When does a Dirac level dive? Critical couplings of the softened Coulomb field 1/(r + 1) in two dimensions

In the continuum in two dimensions (ħ = c = 1, unit mass), the radial Dirac equations are G′ + κG/r = (1 + E − V)F and F′ − κF/r = (1 − E + V)G. Here V = −ζf, with f = 1/(r + 1). For κ = −1/2, 1/2 and −3/2, bound the ζ at which the lowest level reaches the lower continuum, E = −1. Errors are relative to that ζ.

Bounds are rounded outwards (lower ones down, upper ones up). Errors come from the printed numbers.

At E = −1, eliminating F leaves the form ∫[(G′ + κG/r)²/(ζf) + (2 − ζf)G²] dr, which is positive until the level dives. Completing the square with any y(r) gives ζ ≥ inf L, where L = (2 + y′ − 2κy/r)/((1 + y²)f). Setting the form to zero for a trial G, with averages in G², gives ζ ≤ (1 + √(1 + PK))/P, with P = ⟨f⟩ and K = ⟨(G′/G + κ/r)²/f⟩. From a simple start, and with coefficients from convex optimization, each step adds the term that does best and can be rounded and proved in interval arithmetic, with near ties going to the shorter formula. A few of the others, picked by rank, are compared with it, using unrounded and uncertified optima. The tables give L at a few radii, the lower bound's error, and the time to round and prove it. Errors are measured from the middle of a validated node count's interval.

Take κ = −1/2.
1. With y = 0.4, L = (2 + 0.4/r)/(1.16f) ≥ 3.61, tightest at r ≈ 0.45.
2. Adding ln(1 + 2r) removes 98% of the error. That gain would be 97% as large with r/(2 + r) and 47% with r/(0.04 + r²). With y = 0.005 + 0.554 ln(1 + 2r), y′ + y/r = 0.005/r + 0.554(ln(1 + 2r)/r + 2/(1 + 2r)) and L ≥ 4.332, tightest at r ≈ 0.11 and 0.86.
3. Adding r e^(−0.5r) removes 61% of the error. That gain would be 90% as large with r/(1 + r²) and 10% with r/(0.25 + r²). With y = 0.001 + 0.679 ln(1 + 2r) − 0.208r e^(−0.5r), y′ + y/r = 0.001/r + 0.679(ln(1 + 2r)/r + 2/(1 + 2r)) + 0.104(r − 4)e^(−0.5r) and L ≥ 4.3419, tightest at r ≈ 0.057 and 0.72.
4. Adding r/(1 + r²) removes 84% of the error. That gain would be 80% as large with r e^(−r) and 27% with r/(0.2 + r). With y = 0.0026 + 0.659 ln(1 + 2r) − 0.148r e^(−0.5r) − 0.0278r/(1 + r²), y′ + y/r = 0.0026/r + 0.659(ln(1 + 2r)/r + 2/(1 + 2r)) + 0.074(r − 4)e^(−0.5r) − 0.0556/(1 + r²)² and L ≥ 4.34719, tightest at r ≈ 0.13 and 0.60.
A node count gives 4.348163 < ζ < 4.348164.
step | L(0.06) | L(0.27) | L(0.63) | L(1.2) | L(2) | error | time
1 | 7.92 | 3.81 | 3.70 | 4.43 | 5.69 | 17% | 6 ms
2 | 4.346 | 4.343 | 4.336 | 4.343 | 4.440 | 0.37% | 30 ms
3 | 4.3420 | 4.3517 | 4.3426 | 4.3510 | 4.3638 | 0.14% | 80 ms
4 | 4.35475 | 4.34843 | 4.34721 | 4.34765 | 4.34772 | 0.022% | 0.1 s
G = √r e^(−1.2r) has P ≈ 0.594228 and K = ⟨1.2²/f⟩ = 2.64, so ζ ≤ 4.381 (0.76%).

Take κ = 1/2.
1. With y = −0.4, L = (2 + 0.4/r)/(1.16f) ≥ 3.61, tightest at r ≈ 0.45.
2. Adding 1/√r removes 94% of the error. That gain would be 95% as large with r/(0.2 + r). With y = 1.23 − 1.313/√r, y′ − y/r = −1.23/r + 1.9695/r^(3/2) and L ≥ 5.43, tightest at r ≈ 0.27 and 1.1.
3. Adding 1/(0.2 + r) removes 81% of the error. That gain would be 81% as large with r e^(−r). With y = 1.94 − 2.93/√r + 1.0946/(0.2 + r), y′ − y/r = −1.94/r + 4.395/r^(3/2) − 5.473(1 + 10r)/(r(1 + 5r)²) and L ≥ 5.522, tightest at r ≈ 0.088, 0.46 and 1.4.
A node count gives 5.54319 < ζ < 5.54320.
step | L(0.08) | L(0.35) | L(0.79) | L(1.5) | L(3) | error | time
1 | 6.52 | 3.66 | 3.87 | 4.89 | 7.36 | 35% | 6 ms
2 | 6.29 | 5.46 | 5.48 | 5.49 | 6.44 | 2.0% | 50 ms
3 | 5.525 | 5.530 | 5.536 | 5.525 | 5.868 | 0.38% | 0.1 s
G = r^(3/2) e^(−1.7r) has P ≈ 0.491147 and K = ⟨(2/r − 1.7)²/f⟩ = 1207/300 ≈ 4.02333, so ζ ≤ 5.5485 (0.096%).

Take κ = −3/2.
1. With y = 0.6, L = (2 + 1.8/r)/(1.36f) ≥ 5.58, tightest at r ≈ 0.95.
2. Adding r/(2 + r) removes 96% of the error. That gain would be 99.5% as large with e^(−0.5r). With y = 0.04 + 1.54r/(2 + r), y′ + 3y/r = 0.12/r + 1.54(8 + 3r)/(2 + r)² and L ≥ 6.122, tightest at r ≈ 0.38 and 1.3.
3. Adding r/(4 + r²) removes 75% of the error. That gain would be 76% as large with r e^(−0.5r). With y = 0.04 + 1.83r/(2 + r) − 0.463r/(4 + r²), y′ + 3y/r = 0.12/r + 1.83(8 + 3r)/(2 + r)² − 0.926(8 + r²)/(4 + r²)² and L ≥ 6.1379, tightest at r ≈ 0.63 and 1.8.
A node count gives 6.14308 < ζ < 6.14309.
step | L(0.2) | L(0.59) | L(1) | L(1.7) | L(3) | error | time
1 | 9.71 | 5.91 | 5.59 | 6.07 | 7.65 | 9.2% | 5 ms
2 | 6.203 | 6.133 | 6.128 | 6.139 | 6.401 | 0.34% | 30 ms
3 | 6.264 | 6.1380 | 6.1392 | 6.1381 | 6.1868 | 0.084% | 80 ms
G = r^(3/2) e^(−1.7r) has P ≈ 0.491147 and K = ⟨1.7²/f⟩ = 6.29, so ζ ≤ 6.154 (0.18%).

The local and trial bounds alone prove that κ = −1/2 dives before κ = 1/2, and prove that κ = 1/2 dives before κ = −3/2.